Concavity in a coupling for Rydberg atoms with blockade on a star with five arms

The bonds ⟨ij⟩ are 1–2, 1–3, 1–4, 1–5, 1–6. Each atom is 0 or 1 (excited, at energy δ), and bonded atoms are never both excited. Each allowed flip has amplitude −g. Bound the lowest eigenvalue E(δ) over the whole range given, and at its midpoint the ground-state mean O of dH/dδ, which is the number of excited sites.
  (a) g = 1; −6 ≤ δ ≤ −2
  (b) g = 1 on site 1 and 3 elsewhere; −1 ≤ δ ≤ 5
  (c) g = 2; −2 ≤ δ ≤ 0

Bounds are rounded outwards (lower ones down, upper ones up). Percentages come from the rounded numbers as printed.

(a) No off-diagonal element is positive, so by Perron–Frobenius some ground state is nonnegative and has every symmetry. Up to the site permutations (2 3 4 5 6) and (2 3), the amplitudes (with their weights) are ψ₁ on 000000 (1), ψ₂ on 100000 (1), ψ₃ on 010000 (5), ψ₄ on 011000 (10), ψ₅ on 011100 (10), ψ₆ on 011110 (5), ψ₇ on 011111 (1). The weight w counts the configurations that share an amplitude. H is symmetric for the squared norm Σ wψ², and ⟨H⟩ = Σ wψ(Hψ)/Σ wψ². On the amplitudes, H acts as
  (Hψ)₁ = −ψ₂ − 5ψ₃
  (Hψ)₂ = −ψ₁ + δψ₂
  (Hψ)₃ = −ψ₁ + δψ₃ − 4ψ₄
  (Hψ)₄ = −2ψ₃ + 2δψ₄ − 3ψ₅
  (Hψ)₅ = −3ψ₄ + 3δψ₅ − 2ψ₆
  (Hψ)₆ = −4ψ₅ + 4δψ₆ − ψ₇
  (Hψ)₇ = −5ψ₆ + 5δψ₇

For any positive ψ, the lowest level is a weighted average of the entry-by-entry ratios Hψ/ψ, as the overlap of ψ with that nonnegative ground state shows. So the least ratio is a lower bound (Barta). Barta's bound at the two ends:
  at δ = −6, ψ = (1, 1, 1, 1, 2, 10, 60) gives Hψ = (−6, −7, −11, −20, −59, −308, −1850) and E ≥ −185/6 ≥ −30.84
  at δ = −2, ψ = (1, 1, 2, 4, 9, 21, 50) gives Hψ = (−11, −3, −21, −47, −108, −254, −605) and E ≥ −121/10 = −12.1
A minimum of linear functions is concave, so in between E lies above the chord through these bounds: E ≥ −2.73 + 4.685δ.

The trial state (0, 0, 0, 0, 1, 4, 15) gives
  E ≤ [−80 − 380 − 300 + (30 + 320 + 1125)δ]/(10 + 80 + 225) = (−760 + 1475δ)/315,
so −21.470 ≤ E(−4) ≤ −21.14. The midpoint's ground state is a trial state at both ends, so E(midpoint ± s) ≤ E(midpoint) ± sO. Thus (−12.1 + 21.14)/2 ≤ O ≤ (−21.14 + 30.84)/2, or 4.520 ≤ O ≤ 4.850. Numerically (uncertified) E(−4) ≈ −21.180 and O ≈ 4.736, so the range is 7.0% of |O|.

(b) Now
  (Hψ)₁ = −ψ₂ − 15ψ₃
  (Hψ)₂ = −ψ₁ + δψ₂
  (Hψ)₃ = −3ψ₁ + δψ₃ − 12ψ₄
  (Hψ)₄ = −6ψ₃ + 2δψ₄ − 9ψ₅
  (Hψ)₅ = −9ψ₄ + 3δψ₅ − 6ψ₆
  (Hψ)₆ = −12ψ₅ + 4δψ₆ − 3ψ₇
  (Hψ)₇ = −15ψ₆ + 5δψ₇

Barta's bound at the two ends:
  at δ = −1, ψ = (21, 2, 24, 28, 33, 39, 46) gives Hψ = (−362, −23, −423, −497, −585, −690, −815) and E ≥ −71/4 = −17.75
  at δ = 5, ψ = (45, 4, 21, 10, 5, 3, 2) gives Hψ = (−319, −25, −150, −71, −33, −6, 5) and E ≥ −50/7 ≥ −7.15
The chord gives E ≥ −15.984 + 1.766δ, with its left end kept and its slope rounded down.

The trial state (15, 1, 11, 8, 6, 4, 3) gives
  E ≤ [−2490 − 15 − 7755 − 9600 − 5760 − 1620 − 180 + (1 + 605 + 1280 + 1080 + 320 + 45)δ]/(225 + 1 + 605 + 640 + 360 + 80 + 9) = (−27420 + 3331δ)/1920,
so −12.452 ≤ E(2) ≤ −10.81. The ends then give (−7.15 + 10.81)/3 ≤ O ≤ (−10.81 + 17.75)/3, or 1.220 ≤ O ≤ 2.314. Numerically E(2) ≈ −10.821 and O ≈ 1.704, so the range is 64% of |O|.

(c) Now
  (Hψ)₁ = −2ψ₂ − 10ψ₃
  (Hψ)₂ = −2ψ₁ + δψ₂
  (Hψ)₃ = −2ψ₁ + δψ₃ − 8ψ₄
  (Hψ)₄ = −4ψ₃ + 2δψ₄ − 6ψ₅
  (Hψ)₅ = −6ψ₄ + 3δψ₅ − 4ψ₆
  (Hψ)₆ = −8ψ₅ + 4δψ₆ − 2ψ₇
  (Hψ)₇ = −10ψ₆ + 5δψ₇

Barta's bound at the two ends:
  at δ = −2, ψ = (6, 1, 9, 14, 22, 35, 56) gives Hψ = (−92, −14, −142, −224, −356, −568, −910) and E ≥ −65/4 = −16.25
  at δ = 0, ψ = (30, 6, 29, 29, 29, 29, 29) gives Hψ = (−302, −60, −292, −290, −290, −290, −290) and E ≥ −292/29 ≥ −10.07
The chord gives E ≥ −10.07 + 3.09δ.

The trial state (4, 1, 5, 6, 8, 10, 13) gives
  E ≤ [−208 − 8 − 1400 − 4080 − 6080 − 4500 − 1300 + (1 + 125 + 720 + 1920 + 2000 + 845)δ]/(16 + 1 + 125 + 360 + 640 + 500 + 169) = (−17576 + 5611δ)/1811,
so −13.160 ≤ E(−1) ≤ −12.8. The ends then give (−10.07 + 12.8) ≤ O ≤ (−12.8 + 16.25), or 2.730 ≤ O ≤ 3.450. Numerically E(−1) ≈ −12.810 and O ≈ 3.102, so the range is 23% of |O|.